One biased qubit and two modes with transverse coupling

With Pauli matrices X, Y, Z and untruncated oscillators a and b, in units of a's quantum,
H = 0.1X + 0.25Z + a†a + 0.5b†b + 0.8X(a + a†) + 0.4X(b + b†).
Bound the ground energy E from below, by sums of squares and by constraints on the ground state's moments.

Bounds are rounded outwards (lower ones down, upper ones up). Gaps and percentages come from the printed numbers, unless stated otherwise.

H is real. A Ritz state with up to 12 quanta gives E ≤ −1.08153191, which is S ≈ 0.812 below the uncoupled level at −0.2693. Dropping the squares A†A with A = 0.8X + a and 0.5A†A with A = 0.8X + b leaves −0.96 + 0.1X + 0.25Z, so E ≥ −1.2293, a gap of 0.18 S.

Any other squares A†A may be dropped too, if what remains acts on the qubit alone. Letting A combine a, a†, b, b† and qubit operators of the same symmetry gives −1.1108, closing 80% of that gap. Further terms in A, the best pair first, with the runners-up in brackets:
Za and Za†: −1.0994, 88% closed (in their place, the pair with Zb would reach about −1.1008 and that with Xa −1.1100).
iYa and iYa†: −1.0910, 94% closed (in their place, the pair with Xb would reach about −1.0923 and that with Zb −1.0952).
Zb and Zb†: −1.0898, 94% closed (in their place, the pair with Xb would reach about −1.0907 and that with Xa −1.0910).
iYb and iYb†: −1.0860, 97% closed (in their place, the pair with Xa would reach about −1.0887 and that with Xb −1.0893).

Pruned and rounded, such a certificate is H = R + Σ Qᵢⱼvᵢ†vⱼ, with Q positive semidefinite and given by its lower triangle:
v = (X, iY, Z, b, b†, iYa, iYa†, Za, Za†),
Q = [0.338; −0.125, 0.666; −0.009, 0.014, 0.013; 0.382, −0.027, 0.011, 0.489; 0.018, −0.027, −0.011, 0, 0.011; 0.02, −0.078, −0.017, −0.017, 0.017, 0.032; −0.02, 0.078, 0.017, 0.017, −0.017, −0.03, 0.031; −0.044, 0.712, −0.021, 0.021, 0.005, −0.036, 0.036, 0.892; −0.044, 0.088, 0.021, −0.005, −0.021, −0.036, 0.036, 0.03, 0.045].
Expanding reproduces H's terms with oscillators, for example:
Xa: 0.712 + 0.088 − 0.017 + 0.017 = 0.8
Xb: 0.382 + 0.018 = 0.4
a†a: 0.032 + 0.031 + 0.892 + 0.045 = 1
b†b: 0.489 + 0.011 = 0.5
a: −0.078 + 0.078 − 0.021 + 0.021 = 0
iYa: 0.044 − 0.044 = 0
Za: −0.02 + 0.02 = 0
iYb: 0.027 − 0.027 = 0
Zb: 0.011 − 0.011 = 0
a²: −0.03 + 0.03 = 0
What remains is R = −1.104, so E ≥ −1.104. This short version closes 85% of the first gap.

Allowing every A that is linear in the oscillators is the same as minimizing ⟨H⟩ over moments of degree 2 with all ⟨A†A⟩ ≥ 0, and gives −1.0860. An eigenstate also has ⟨[H, O]⟩ = 0, which that optimum violates. Of the most violated cases, these four gain most, with shares from unrounded bounds:
[H, Za] = −0.8iY − 0.2iYa − Za − 1.6i(Ya² + Ya†a) − 0.8i(Yab + Yb†a) has the mean 0.038. Imposed alone, it closes 6.2% of what is left.
[H, Zb] = −0.4iY − 0.2iYb − 0.5Zb − 1.6i(Yab + Ya†b) − 0.8i(Yb² + Yb†b) has the mean 0.035. Imposed alone, it closes 5.6% of what is left.
[H, Xb] = −0.4 − 0.5Xb + 0.5iYb has the mean 0.011. Imposed alone, it closes 4.9% of what is left.
[H, Xa] = −0.8 − Xa + 0.5iYa has the mean 0.013. Imposed alone, it closes 3.4% of what is left.
A ground state has ⟨O†[H, O]⟩ ≥ 0 as well, since O cannot lower its energy. The cases that limit the fourth moments are
O = a²: ⟨1.6Xa†²a + 2a†²a²⟩ ≤ 0.
O = ab: ⟨0.4Xa†b†a + 0.8Xa†b†b + 1.5a†b†ab⟩ ≤ 0.
O = b²: ⟨0.8Xb†²b + b†²b²⟩ ≤ 0.

In the table O runs over the products whose commutator fits the degree, and ⟨Oᵢ†[H, Oⱼ]⟩ is a positive matrix.
constraints | moments | lower bound | gap/S | time
degree 2: squares | 32 | −1.0860 | 0.0055 | 9 ms
and [H, O] | 32 | −1.08169 | 1.9e-4 | 10 ms
and O†[H, O] | 32 | −1.08169 | 1.9e-4 | 20 ms
degree 4: squares alone | 145 | −1.0860 | 0.0055 | 50 ms
and O†[H, O] for O = a², ab, b² | 145 | −1.08218 | 8.0e-4 | 40 ms
and [H, O] | 145 | −1.081585 | 6.5e-5 | 60 ms
and O†[H, O] | 145 | −1.08153193 | 2.5e-8 | 0.2 s
Squares of degree 4 alone gain nothing, as their quartic terms cannot cancel. The solver's residuals are bounded with the ground state's ‖aᵏψ‖ ≤ 0.8ᵏ and ‖bᵏψ‖ ≤ 0.8ᵏ, which follow from taking those powers for O. Maximizing ⟨H⟩ under the last row's constraints gives E ≤ −1.0815308 with no trial state.

With ⟨H⟩ held below the Ritz bound, the sixth row encloses these moments of the equal mixture of ground states:
moment | first row's optimum (uncertified) | proved
⟨X⟩ | −0.896 | [−0.970, −0.962]
⟨Z⟩ | −0.204 | [−0.174, −0.170]
⟨Xa⟩ | −0.776 | [−0.779, −0.776]
⟨Xb⟩ | −0.766 | [−0.772, −0.769]
⟨a²⟩ | 0.621 | [0.6215, 0.6225]
⟨a†a⟩ | 0.611 | [0.613, 0.616]
⟨b†b⟩ | 0.597 | [0.606, 0.611]